Fermions at fillings 1/4, 2/5 and 4/7 of the n = 1 Landau level, with dipolar repulsion

Spin-polarized fermions on the infinite plane are confined to the n = 1 Landau level, with ν particles per flux quantum. Lengths are in magnetic lengths. Parallel dipoles stand side by side in a frozen Gaussian transverse state with oscillator length 0.4. The net contact term is tuned to zero, and the rest falls as 1/r³. The pair potential is v(r) = (4/√π) ∫₀^∞ s² exp(−s²r²) ds/(1 + 0.32s²)^(3/2). The level's form factor is F = 1 − (1/2)x, with x = k². We bound ε, the least interaction energy per particle less the uniform mean field, in this projected model.

Bounds are rounded outwards: lower ones and their terms down, and upper ones (the trial states' energies) up. Gaps and percentages come from the printed numbers.

The guiding centres Rⱼ have a structure factor s = ⟨|Σⱼ exp(ik·Rⱼ)|²⟩/N ≥ 0, averaged over angles and without the mean density's peak. Write x = k² and [f] = ∫s f exp(−x/2) dx. A particle has on average aₘ = 2ν − 2(−1)ᵐ + [Lₘ] ≥ 0 partners of relative angular momentum m, with Laguerre's Lₘ(x). The statistics make aₘ = 0 for even m. Pairs of holes can't be negative in number either, so aₘ ≥ 8 − 4/ν for odd m. With U = (1 − (1/2)x)² v̂/(4π), ε = ε₀ + [U]/2, where ε₀ = −½∫U exp(−x/2) dx = −0.43597, rounded down. Since s ≥ 0, any W ≤ U has [W] ≤ [U]. A certificate is a W whose moment the constraints bound from below. Interval arithmetic proves each inequality for all x > 0.

Those are the pair constraints. For three-fermion operators O, ⟨O†O + OO†⟩ ≥ 0 gives matrix conditions on the same unknowns. T2 is for a pair with odd m and a hole with angular momentum j about it, up to some m + j. Its diagonal is aₘ/4 + [ψ] ≥ 1, where ψ = 2(i!/(i + l)!) xˡ Lᵢ⁽ˡ⁾(x)² exp(−x/2), i = min(m, j) and l = |m − j|. T1 is for three particles, up to some total angular momentum, and starts with 3a₁ + a₃ ≥ 16 − 16/(3ν).

ν = 1/4. Use T2 for m = 1 and j = 2, with ψ = x(2 − x)² exp(−x/2).
W = 0.179L₀ + 0.01675L₁ + 0.157L₂ + 0.016L₃ + 0.039ψ = 0.36875 − 0.37875x + 0.205x²/2 − 0.016x³/6 + 0.039ψ ≤ U

x | 0.5 | 1 | 2 | 4 | 6.6 | 9.7 | 15
U | 0.4001 | 0.1560 | 0 | 0.4139 | 1.772 | 4.109 | 9.179
W | 0.2388 | 0.1135 | −0.0001 | 0.4075 | 1.768 | 4.081 | 8.805

So [W] = 0.6455 − 0.7375ν + 0.007a₁ + 0.016a₃ + 0.039(a₁/4 + [ψ] − 1), and ε ≥ −0.43597 + 0.23056 = −0.20541.

ν = 2/5. Use T2 for m = 1 and j = 2, with ψ = x(2 − x)² exp(−x/2). The optimum with pair constraints alone violates it, with a₁/4 + [ψ] = 0.705.
W = 0.1788L₀ + 0.0187L₁ + 0.1557L₂ + 0.0147L₃ + 0.0436ψ = 0.3679 − 0.3742x + 0.1998x²/2 − 0.0147x³/6 + 0.0436ψ ≤ U

x | 0.5 | 1 | 1.9 | 4 | 5.9 | 11.4 | 15
U | 0.4001 | 0.1560 | 0.0013 | 0.4139 | 1.340 | 5.615 | 9.179
W | 0.2437 | 0.1176 | 0.0011 | 0.4071 | 1.339 | 5.602 | 9.025

So [W] ≥ 0.35841 + 0.0121a₃ + 0.0436(a₁/4 + [ψ] − 1) + 0.0026(3a₁ + a₃ − 8/3), and ε ≥ −0.43597 + 0.17920 = −0.25677.

ν = 4/7. Use T2 for m = 1 and j = 2, with ψ = x(2 − x)² exp(−x/2). The optimum with pair constraints alone violates it, with a₁/4 + [ψ] = 0.771.
W = 0.184L₀ + 0.02325L₁ + 0.157L₂ + 0.015L₃ + 0.045ψ = 0.37925 − 0.38225x + 0.202x²/2 − 0.015x³/6 + 0.045ψ ≤ U

x | 0.5 | 1 | 1.8 | 4 | 6.1 | 11.3 | 15
U | 0.4001 | 0.1560 | 0.0054 | 0.4139 | 1.459 | 5.523 | 9.179
W | 0.2525 | 0.1228 | 0.0052 | 0.4037 | 1.457 | 5.504 | 8.996

So [W] ≥ 0.25473 + 0.011(a₃ − 1) + 0.045(a₁/4 + [ψ] − 1) + 0.004(3a₁ + a₃ − 20/3), and ε ≥ −0.43597 + 0.12736 = −0.30861.

Upper bounds come from Hartree–Fock states. Uniform occupation gives νε₀, and each density wave adds its direct energy less its exchange. One crystal with nearly the same aₘ as another is left out.

State | ν = 1/4 | ν = 2/5 | ν = 4/7
uniform occupation | −0.1089 | −0.1743 | −0.2491
stripes | −0.1626 (period 4.9) | −0.2232 (period 4.9) | −0.2843 (period 4.9)
triangular Wigner crystal | −0.1765 | −0.2177 | −0.2783 (of holes)
triangular crystal of 2-particle bubbles | −0.1514 | −0.2267 | −0.2866 (of holes)
triangular crystal of 3-particle bubbles | – | −0.2103 | −0.2772 (of holes)

Optimized lower bounds follow, first from the pair constraints up to a given m, and last with one group of them left out.

Constraints | ν = 1/4 | ν = 2/5 | ν = 4/7 | Time
s ≥ 0 alone | −0.4360 | −0.4360 | −0.4360 | –
m ≤ 1 | −0.4360 | −0.4360 | −0.4360 | 0.03 s
m ≤ 3 | −0.2068 | −0.2639 | −0.3145 | 0.04 s
m ≤ 5 | −0.1989 | −0.2639 | −0.3145 | 0.06 s
m ≤ 7 | −0.1989 | −0.2638 | −0.3145 | 0.05 s
m ≤ 11 | −0.1984 | −0.2628 | −0.3138 | 0.06 s
m ≤ 15 | −0.1979 | −0.2626 | −0.3136 | 0.07 s
m ≤ 19 | −0.1978 | −0.2626 | −0.3135 | 0.1 s
pairs and T1 to 15 | −0.1978 | −0.2577 | −0.3078 | 0.2 s
pairs and T2 to 4 | −0.1978 | −0.2560 | −0.3081 | 0.1 s
pairs and T2 to 10 | −0.1965 | −0.2503 | −0.3034 | 0.5 s
pairs and T1 to 15 and T2 to 16 | −0.1936 | −0.2463 | −0.3005 | 0.8 s
m ≤ 19 without the statistics' zeros | −0.1984 | −0.2634 | −0.3143 | –
m ≤ 19 without aₘ ≥ 0 | −0.2304 | −0.2715 | −0.3135 | –
m ≤ 19 without hole pairs | – | – | −0.3179 | –

With gaps relative to the best trial state's gain over uniform occupation:
At ν = 1/4, −0.1936 ≤ ε ≤ −0.1765 (25%); T1 and T2 close 20% of the gap that pairs leave.
At ν = 2/5, −0.2463 ≤ ε ≤ −0.2267 (37%); T1 and T2 close 45% of the gap that pairs leave.
At ν = 4/7, −0.3005 ≤ ε ≤ −0.2866 (37%); T1 and T2 close 48% of the gap that pairs leave.

The first amplitudes at the relaxations' optima are uncertified, and 0 means under 0.0005.

m | 1 | 3 | 5 | 7
pseudopotential Vₘ | 0.122 | 0.0775 | 0.0212 | 0.0103
ν = 1/4: aₘ with pair constraints | 0 | 0 | 0.60 | 5.27
with T1 and T2 | 0 | 0 | 2.19 | 1.53
in the best trial state | 0.06 | 0.53 | 1.43 | 1.78
ν = 2/5: aₘ with pair constraints | 0.64 | 0 | 5.19 | 1.59
with T1 and T2 | 1.04 | 0.21 | 3.04 | 1.64
in the best trial state | 1.14 | 0.86 | 1.68 | 2.06
ν = 4/7: aₘ with pair constraints | 1.66 | 1.00 | 4.89 | 2.25
with T1 and T2 | 1.88 | 1.30 | 3.32 | 2.31
in the best trial state | 1.91 | 1.82 | 2.41 | 2.66